At which order in the interaction does each density-matrix bound fail? Borepin (C₆H₇B), (8e, 9o)

The model geometry is planar C2v, with these bond lengths in Å: B–C1, B–C6 1.53; C1–C2, C5–C6 1.36; C2–C3, C4–C5 1.41; C3–C4 1.37; B–H1 1.18; C1–H2, C6–H7 1.09; C2–H3, C5–H6 1.09; C3–H4, C4–H5 1.09. Angles: C6–B–C1 123°, C2–C1–B 129°, H2–C1–B 117°, H3–C2–C1 118°, H4–C3–C2 114°. H is the Coulomb Hamiltonian of 8 electrons in the 9 active orbitals of a ¹A₁ CASSCF/6-31G solution, with 20 inner orbitals (11 a₁, 9 b₂) kept full. The orbitals listed are the canonical Hartree–Fock orbitals of this H. This finite model is defined by its integrals in double precision, and its lower bounds say nothing about the continuum.

Orbitals (C2v labels; main atomic weights):
1 (a₁): σ(B–H1); H1 1s 50%, B 2p 35%
2 (b₁): π(C–C); C3/C4 2p 49%, C2/C5 2p 33%
3 (a₂): π(C–C); C2/C5 2p 56%, C1/C6 2p 35%
4 (b₁): π(B–C, C–C); C1/C6 2p 41%, C3/C4 2p 39%
5 (a₂): π*(C–C); C1/C6 2p 49%, C3/C4 2p 40%
6 (b₁): nonbonding π; B 2p 45%, C2/C5 2p 44%
7 (a₂): π*(C–C); C3/C4 2p 50%, C2/C5 2p 34%
8 (b₁): π*(B–C, C–C); C1/C6 2p 42%, B 2p 37%
9 (a₁): σ*(B–H1); H1 1s 48%, B 2p 27%

The determinant Φ with occupations |222200000⟩ lies at −255.8442 hartree. E is H's lowest singlet eigenvalue, in millihartree (mEh) from there, and −E will be called the correlation energy. Now let F be Φ's Fock operator and H(λ) = F + λ(H − F), with integrals again in double precision. E(λ) is its lowest singlet eigenvalue minus ⟨Φ|H(λ)|Φ⟩. How do the lower bounds on E(λ)/λ² depend on λ?

Energy bounds are rounded outwards (lower ones down, upper ones up). The gaps and percentages that follow come from the printed numbers.

⟨H⟩ is linear in the one- and two-electron density matrices (the moments), so its minimum under conditions that every state obeys is a lower bound, here certified in interval arithmetic. The minimizing moments are called the optimum. With annihilators a, occupations n = a†a and their total N, ⟨B†B⟩ ≥ 0 for any linear combination B of monomials aa (D), a†a† (Q) or a†a (G). For aaa (T1) or a†aa (T2), the three-electron terms cancel in ⟨B†B + BB†⟩ ≥ 0. The moments are spin-invariant, and obey the sum rules ⟨X(N − 8)⟩ = ⟨XS_z⟩ = 0 for X = 1 or a†a.

The orbital energies are −516, −483, −378, −313, 94, 109, 374, 387, 781 mEh. As λ → 0, E/λ² tends to the MP2 energy. In it, moving electrons i,j → a,b gives −c(x² + y² − xy)/Δ, with the repulsion integrals x = (i,a|j,b) and y = (i,b|j,a), the rise Δ in orbital energies, and c = 1, 2 or 4 orderings of the indices. The largest terms are:
1,1 → 9,9: (1,9|1,9) = 151, so −151²/2594 = −8.8
3,4 → 5,6: (3,5|4,6) = 37 and (3,6|4,5) = −10, so −4×(37² + 10² + 37×10)/894 = −8.2
4,4 → 5,5: (4,5|4,5) = 65, so −65²/814 = −5.2
2,4 → 5,7: (2,5|4,7) = 46 and (2,7|4,5) = 30, so −4×(46² + 30² − 46×30)/1264 = −5.2
3,3 → 5,5: (3,5|3,5) = 56, so −56²/944 = −3.3
4,4 → 6,6: (4,6|4,6) = 49, so −49²/844 = −2.8
3,4 → 5,8: (3,5|4,8) = 31 and (3,8|4,5) = 25, so −4×(31² + 25² − 31×25)/1172 = −2.8
From unrounded integrals, all terms add up to −59.74 (uncertified).

Bounds on E/λ², from above by the numerically exact full-CI state Ψ, with each gap as a share of that correlation energy. Pauli caps each spin orbital at one electron, and – was not solved. At λ = 2, the lowest state is no longer one that resembles Φ.
λ | weight of Φ | upper | D+Pauli | DQ | DG | DQG | DQG+T1 | DQG+T1+T2
1/32 | 0.99995 | −60.453 | −64563 (106699%) | −221.5 (266%) | −69.45 (15%) | −67.94 (12%) | −62.362 (3.2%) | –
1/16 | 0.99979 | −61.188 | −32505 (53023%) | −220.3 (260%) | −70.32 (15%) | −68.77 (12%) | −63.065 (3.1%) | –
1/8 | 0.9991 | −62.7214 | −16458 (26140%) | −218.3 (248%) | −72.16 (15%) | −70.52 (12%) | −64.557 (2.9%) | −62.7233 (0.0030%)
1/4 | 0.9961 | −66.0728 | −8406 (12622%) | −215.6 (226%) | −76.21 (15%) | −74.39 (13%) | −67.920 (2.8%) | −66.0824 (0.015%)
1/2 | 0.9805 | −74.2180 | −4342 (5750%) | −214.4 (189%) | −86.26 (16%) | −83.95 (13%) | −76.46 (3.0%) | −74.2844 (0.089%)
1 | 0.854 | −100.744 | −2275 (2158%) | −953 (846%) | −118.87 (18%) | −115.39 (15%) | −105.51 (4.7%) | −101.389 (0.64%)
2 | 0.000 | −235.42 | −1409 (499%) | −1161 (393%) | −261.0 (11%) | −253.99 (7.9%) | −241.53 (2.6%) | −237.88 (1.0%)
−1/2 | 0.9910 | −50.4832 | −5899 (11585%) | −356 (605%) | −58.64 (16%) | −57.63 (14%) | −53.45 (5.9%) | −50.5188 (0.071%)
−1 | 0.972 | −44.0342 | −3374 (7562%) | −1995 (4431%) | −53.72 (22%) | −52.72 (20%) | −48.31 (9.7%) | −44.2244 (0.43%)
seconds at λ = 1 | – | – | 0.1 | 0.1 | 0.2 | 0.3 | 0.6 | 3.5

If a gap in E goes as λᵖ, then doubling λ multiplies the gap in E/λ² by 2ᵖ⁻².
conditions | λ | p
D+Pauli | 1/32 to 1/16 | 2 + log₂(32443.812/64502.547) = 1.0
DQ | 1/32 to 1/16 | 2 + log₂(159.112/161.047) = 2.0
DG | 1/32 to 1/16 | 2 + log₂(9.132/8.997) = 2.0
DQG | 1/32 to 1/16 | 2 + log₂(7.582/7.487) = 2.0
DQG+T1 | 1/32 to 1/16 | 2 + log₂(1.877/1.909) = 2.0
DQG+T1+T2 | 1/8 to 1/4 | 2 + log₂(0.0096/0.0019) = 4.3
To judge by these couplings: D+Pauli fails already at first order; DQ, DG, DQG and DQG+T1 get the second-order (MP2) term wrong; DQG+T1+T2 has an error that falls much faster than λ².

An eigenvalue is the least value of a condition's mean square over B with coefficients of norm 1. These are uncertified, like the moments below (– if above −10⁻⁵).
λ | 1/8 | 1/4 | 1/2 | 1 | 2 | −1/2 | −1
G at the DQ optimum | −0.0078 | −0.029 | −0.11 | −3.0 | −3.0 | −0.23 | −2.9
T1 at the DQG optimum | −0.00009 | −0.00037 | −0.0019 | −0.014 | −0.14 | −0.0011 | −0.0043
T2 at the DQG optimum | −0.00018 | −0.00078 | −0.0038 | −0.021 | −0.19 | −0.0019 | −0.0060

At λ = 1/4, the DQ optimum violates G, for example on orbitals 3 [π(C–C)] and 4 [π(B–C, C–C)]. Take B₁ = a†₄↑a₃↓ and B₂ = a†₃↑a₄↓.
rounded mean of | Ψ | DQ
B₁†B₁ = n₃↓(1−n₄↑) = n₃↓ − n₃↓n₄↑ | 0.0013 | −0.0004
B₂†B₂ = (1−n₃↑)n₄↓ = n₄↓ − n₃↑n₄↓ | 0.0010 | −0.0005
B₁†B₂ = a†₃↓a₄↑a†₃↑a₄↓ = −a†₃↑a†₃↓a₄↓a₄↑ | −0.0007 | −0.0033
The last column's −0.0005 for B₂ is already impossible, and the cross term makes it worse. For B = B₁ + B₂, ⟨B†B⟩ = −0.0004 − 0.0005 − 2×0.0033 = −0.0075, against 0.0009 in Ψ.

At λ = 1/4, the DQG optimum violates T1, for example on orbitals 2 [π(C–C)] and 5, 7 [π*(C–C)]. Take B₁ = a₇↓a₅↑a₂↑ and B₂ = a₇↑a₅↑a₂↓ (braces are anticommutators).
rounded mean of | Ψ | DQG
{B₁†, B₁} = n₂↑n₅↑n₇↓ + (1−n₂↑)(1−n₅↑)(1−n₇↓) = 1 − n₂↑ − n₅↑ − n₇↓ + n₂↑n₅↑ + n₂↑n₇↓ + n₅↑n₇↓ | 0.00030 | 0.00007
{B₂†, B₂} = n₂↓n₅↑n₇↑ + (1−n₂↓)(1−n₅↑)(1−n₇↑) | 0.00023 | 0.00000
{B₁†, B₂} = [n₅↑ + (1−n₅↑)]a†₂↑a†₇↓a₇↑a₂↓ = a†₂↑a†₇↓a₇↑a₂↓ | 0.00007 | 0.00015
In the last column B₂ has a mean square of about zero, which by Cauchy–Schwarz leaves no room for such a cross term. For B = B₁ − B₂, ⟨B†B + BB†⟩ = 0.00007 + 0.00000 − 2×0.00015 = −0.00023, against 0.00039 in Ψ.

At λ = 1/4, the DQG optimum violates T2, for example on orbitals 2 [π(C–C)], 4 [π(B–C, C–C)] and 5, 7 [π*(C–C)]. Take B₁ = a†₄↓a₅↓a₂↑ and B₂ = a†₂↓a₇↓a₂↑.
rounded mean of | Ψ | DQG
{B₁†, B₁} = n₂↑(1−n₄↓)n₅↓ + (1−n₂↑)n₄↓(1−n₅↓) = n₄↓ − n₂↑n₄↓ + n₂↑n₅↓ − n₄↓n₅↓ | 0.00112 | 0.00076
{B₂†, B₂} = n₂↑(1−n₂↓)n₇↓ + (1−n₂↑)n₂↓(1−n₇↓) | 0.00033 | −0.00003
{B₁†, B₂} = −[n₂↑ + (1−n₂↑)]a†₂↓a†₅↓a₇↓a₄↓ = −a†₂↓a†₅↓a₇↓a₄↓ | 0.00027 | 0.00029
The last column's −0.00003 for B₂ is already impossible, and the cross term makes it worse. For B = B₁ − 2B₂, ⟨B†B + BB†⟩ = 0.00076 − 4×0.00003 − 4×0.00029 = −0.00052, against 0.00136 in Ψ.

At λ = 2, the DQ optimum violates G, for example on orbitals 3 [π(C–C)] and 5, 7 [π*(C–C)]. Take B₁ = a†₃↑a₇↑ and B₂ = a†₃↑a₅↑.
rounded mean of | Ψ | DQ
B₁†B₁ = (1−n₃↑)n₇↑ = n₇↑ − n₃↑n₇↑ | 0.186 | −0.121
B₂†B₂ = (1−n₃↑)n₅↑ = n₅↑ − n₃↑n₅↑ | 0.306 | −0.229
B₁†B₂ = (1 − n₃↑)a†₇↑a₅↑ | −0.085 | −0.673
The last column's −0.229 for B₂ is already impossible, and the cross term makes it worse. For B = B₁ + B₂, ⟨B†B⟩ = −0.121 − 0.229 − 2×0.673 = −1.696, against 0.322 in Ψ.

At λ = −1, the DG optimum violates Q, for example on orbitals 1 [σ(B–H1)], 3 [π(C–C)] and 5 [π*(C–C)]. Take B₁ = a†₅↑a†₅↓, B₂ = a†₃↑a†₃↓ and B₃ = a†₁↑a†₁↓.
rounded mean of | Ψ | DG
B₁†B₁ = (1−n₅↑)(1−n₅↓) = 1 − n₅↑ − n₅↓ + n₅↑n₅↓ | 0.9840 | 0.9817
B₂†B₂ = (1−n₃↑)(1−n₃↓) = 1 − n₃↑ − n₃↓ + n₃↑n₃↓ | 0.0051 | 0.0054
B₃†B₃ = (1−n₁↑)(1−n₁↓) = 1 − n₁↑ − n₁↓ + n₁↑n₁↓ | 0.0022 | 0.0048
B₁†B₂ = a₅↓a₅↑a†₃↑a†₃↓ = a†₃↑a†₃↓a₅↓a₅↑ | 0.0478 | 0.0559
B₁†B₃ = a₅↓a₅↑a†₁↑a†₁↓ = a†₁↑a†₁↓a₅↓a₅↑ | 0.0007 | −0.0110
B₂†B₃ = a₃↓a₃↑a†₁↑a†₁↓ = a†₁↑a†₁↓a₃↓a₃↑ | 0.0004 | 0.0052
For B = B₁ − 10B₂ + 8B₃, the last column gives ⟨B†B⟩ = 0.9817 + 100×0.0054 + 64×0.0048 − 20×0.0559 − 16×0.0110 − 160×0.0052 = −0.2971, against 0.6260 in Ψ.

The DQ gap is 47 times the DG gap with repulsion (λ = 1), and 201 times it with attraction (λ = −1).